Handy–Bessis bounds for a linear rotor in the potential 40 cos³θ + 4 cos⁶θ, with M = 0

A linear rigid rotor at an angle θ to a field has H = J² + V, with V = 40 cos³θ + 4 cos⁶θ, in units of its rotational constant. Its angular momentum about the field is M = 0, and J is not truncated. Bound the lowest level of this sector, E₀.

Bounds, including derived ones, are rounded outwards (lower ones down, upper ones up). Widths and widening factors come from the printed numbers.

Let z = cos θ, with a prime for d/dz. The lowest state has no node, so μₜ = ∫zᵗψ dz are the moments of a positive measure. For a test function h, (H − E)h = R with
  R = (z² − 1)h″ + 2zh′ + (4z⁶ + 40z³ − E)h.
At E = E₀, ∫Rψ dz = 0. Taking h = zᵗ gives
  4μₜ₊₆ + 40μₜ₊₃ + [t(t + 1) − E]μₜ − t(t − 1)μₜ₋₂ = 0
With μ₀ = 1, in terms of E, μ₁, μ₂, μ₃, μ₄ and μ₅,
  μ₆ = 0.25E − 10μ₃
  μ₇ = −0.5μ₁ + 0.25Eμ₁ − 10μ₄
  μ₈ = 0.5 − 1.5μ₂ + 0.25Eμ₂ − 10μ₅
  μ₉ = −2.5E + 1.5μ₁ + 97μ₃ + 0.25Eμ₃

Their Hankel matrix must be positive, also when weighted by 1 − z². For instance,
  μ₄μ₆ − μ₅² = 0.25Eμ₄ − 10μ₃μ₄ − μ₅² ≥ 0
  μ₆μ₈ − μ₇² = (2E − 6Eμ₂ + E²μ₂ − 80μ₃ − 40Eμ₅ − 4μ₁² + 4Eμ₁² − E²μ₁² − 160μ₁μ₄ + 80Eμ₁μ₄ + 240μ₂μ₃ − 40Eμ₂μ₃ + 1600μ₃μ₅ − 1600μ₄²)/16 ≥ 0
Where that fails, some h has R > 0, which the integral above forbids at E₀. At E = −30,
  h = z² + 1.3z + 0.5
  h′ = 2z + 1.3
  h″ = 2
  R = 4z⁸ + 5.2z⁷ + 2z⁶ + 40z⁵ + 52z⁴ + 20z³ + 36z² + 41.6z + 13
R is positive for −1 < z < 1. As h > 0 too, the local energy E + R/h exceeds E, and E₀ > −30 (Barta).
At E = −23.48,
  h = z⁸ + z⁷ − 0.6z⁵ + 0.1z⁴ + 0.15z³ + 0.12z² + 0.016z + 0.0126
  h′ = 8z⁷ + 7z⁶ − 3z⁴ + 0.4z³ + 0.45z² + 0.24z + 0.016
  h″ = 56z⁶ + 42z⁵ − 12z³ + 1.2z² + 0.9z + 0.24
  R = 4z¹⁴ + 4z¹³ + 37.6z¹¹ + 40.4z¹⁰ + 0.6z⁹ + 71.96z⁸ + 83.544z⁷ − 49.9496z⁶ − 69.288z⁵ + 4.988z⁴ + 17.826z³ + 2.3376z² − 0.49232z + 0.055848
R is positive for −1 < z < 1, with minimum 8.2×10⁻⁴ at z ≈ −0.852. Also h > 0, so E₀ > −23.48.
At E = −20,
  h = −z⁴ + 1.4z² + 1.2z + 0.35
  h′ = −4z³ + 2.8z + 1.2
  h″ = −12z² + 2.8
  R = −4z¹⁰ + 5.6z⁸ − 35.2z⁷ + 1.4z⁶ + 56z⁵ + 8z⁴ + 14z³ + 48.4z² + 26.4z + 4.2
R is positive for −1 < z < 1, with minimum 0.0076 at z ≈ −0.842. Here h changes sign at z ≈ −0.611. Kept only where h < 0, so that hR < 0, the test function is a trial state of energy below E, so E₀ < −20.
At E = −23.36,
  h = −z⁸ − z⁷ + 0.4z⁶ + 1.5z⁵ + 0.8z⁴ + 0.38z³ + 0.17z² + 0.124z + 0.0265
  h′ = −8z⁷ − 7z⁶ + 2.4z⁵ + 7.5z⁴ + 3.2z³ + 1.14z² + 0.34z + 0.124
  h″ = −56z⁶ − 42z⁵ + 12z⁴ + 30z³ + 9.6z² + 2.28z + 0.34
  R = −4z¹⁴ − 4z¹³ + 1.6z¹² − 34z¹¹ − 36.8z¹⁰ + 17.52z⁹ − 34.68z⁸ − 46.864z⁷ + 97.45z⁶ + 128.84z⁵ + 27.648z⁴ − 15.5032z³ − 4.6088z² + 0.86464z + 0.27904
R is positive for −1 < z < 1, with minimum 8.3×10⁻⁴ at z ≈ −0.953. Here h changes sign at z ≈ −0.273, so E₀ < −23.36.
The table has the best bounds found as more moments are used, each with an exactly checked h. Diagonalization guides the search for E. The interval's width is relative to the first excitation energy in this sector, E₁ − E₀ ≈ 20.3.

moments up to | matrix size | E₀ | width | seconds
z⁶ | 4 | [−37, 45] | 4.0 | 0.04
z⁸ | 5 | [−29, −4] | 1.2 | 0.04
z¹⁰ | 6 | [−25.1, −20.6] | 0.22 | 0.03
z¹² | 7 | [−23.76, −23.03] | 0.036 | 0.04
z¹⁴ | 8 | [−23.459, −23.375] | 0.0041 | 0.04
z¹⁶ | 9 | [−23.4220, −23.4158] | 3.1×10⁻⁴ | 0.06
z²⁰ | 11 | [−23.419092, −23.419076] | 7.9×10⁻⁷ | 0.1
z²⁴ | 13 | [−23.4190843, −23.4190841] | 9.9×10⁻⁹ | 0.1

With moments up to z¹²: leaving out the matrix weighted by 1 − z² widens the interval to [−29, −21.7], by a factor of 10.

E₀ is concave in the coefficient of z³ in V, with slope ⟨z³⟩. The same method gives E₀ ≥ −21.844101 at 38 and E₀ ≥ −25.006003 at 42. The chords to E₀ ≤ −23.4190841 at 40 put ⟨z³⟩ in [−0.7935, −0.7874], and diagonalization gives −0.7906.

Let E* be the lowest level for M = 1. With test functions (1 − z²)^(1/2) h,
  R = (z² − 1)h″ + 4zh′ + (4z⁶ + 40z³ + 2 − E)h
  4μₜ₊₆ + 40μₜ₊₃ + [(t + 1)(t + 2) − E]μₜ − t(t − 1)μₜ₋₂ = 0
  μ₆ = −0.5 + 0.25E − 10μ₃
  μ₇ = −1.5μ₁ + 0.25Eμ₁ − 10μ₄
  μ₈ = 0.5 − 3μ₂ + 0.25Eμ₂ − 10μ₅
At E = −17,
  h = z⁴ + z³ + 0.5z² + 0.3z + 0.19
  h′ = 4z³ + 3z² + z + 0.3
  h″ = 12z² + 6z + 1
  R = 4z¹⁰ + 4z⁹ + 2z⁸ + 41.2z⁷ + 40.76z⁶ + 20z⁵ + 59z⁴ + 44.6z³ + 2.5z² + 0.9z + 2.61
R is positive for −1 < z < 1, with minimum 0.13 at z ≈ −0.653. Also h > 0, so E* > −17.
At E = −10.3,
  h = −z⁶ + 0.6z⁴ + 0.7z³ + 0.2z² + 0.2z + 0.055
  h′ = −6z⁵ + 2.4z³ + 2.1z² + 0.4z + 0.2
  h″ = −30z⁴ + 7.2z² + 4.2z + 0.4
  R = −4z¹² + 2.4z¹⁰ − 37.2z⁹ + 0.8z⁸ + 24.8z⁷ − 38.08z⁶ + 8z⁵ + 62.18z⁴ + 23.41z³ − 2.74z² − 0.94z + 0.2765
R is positive for −1 < z < 1, with minimum 0.033 at z ≈ −0.433. Here h changes sign at z ≈ −0.292, so E* < −10.3.
Moments up to z²⁴ put E* in [−11.3524899, −11.3524894], and E* − E₀ in [12.0665942, 12.0665949].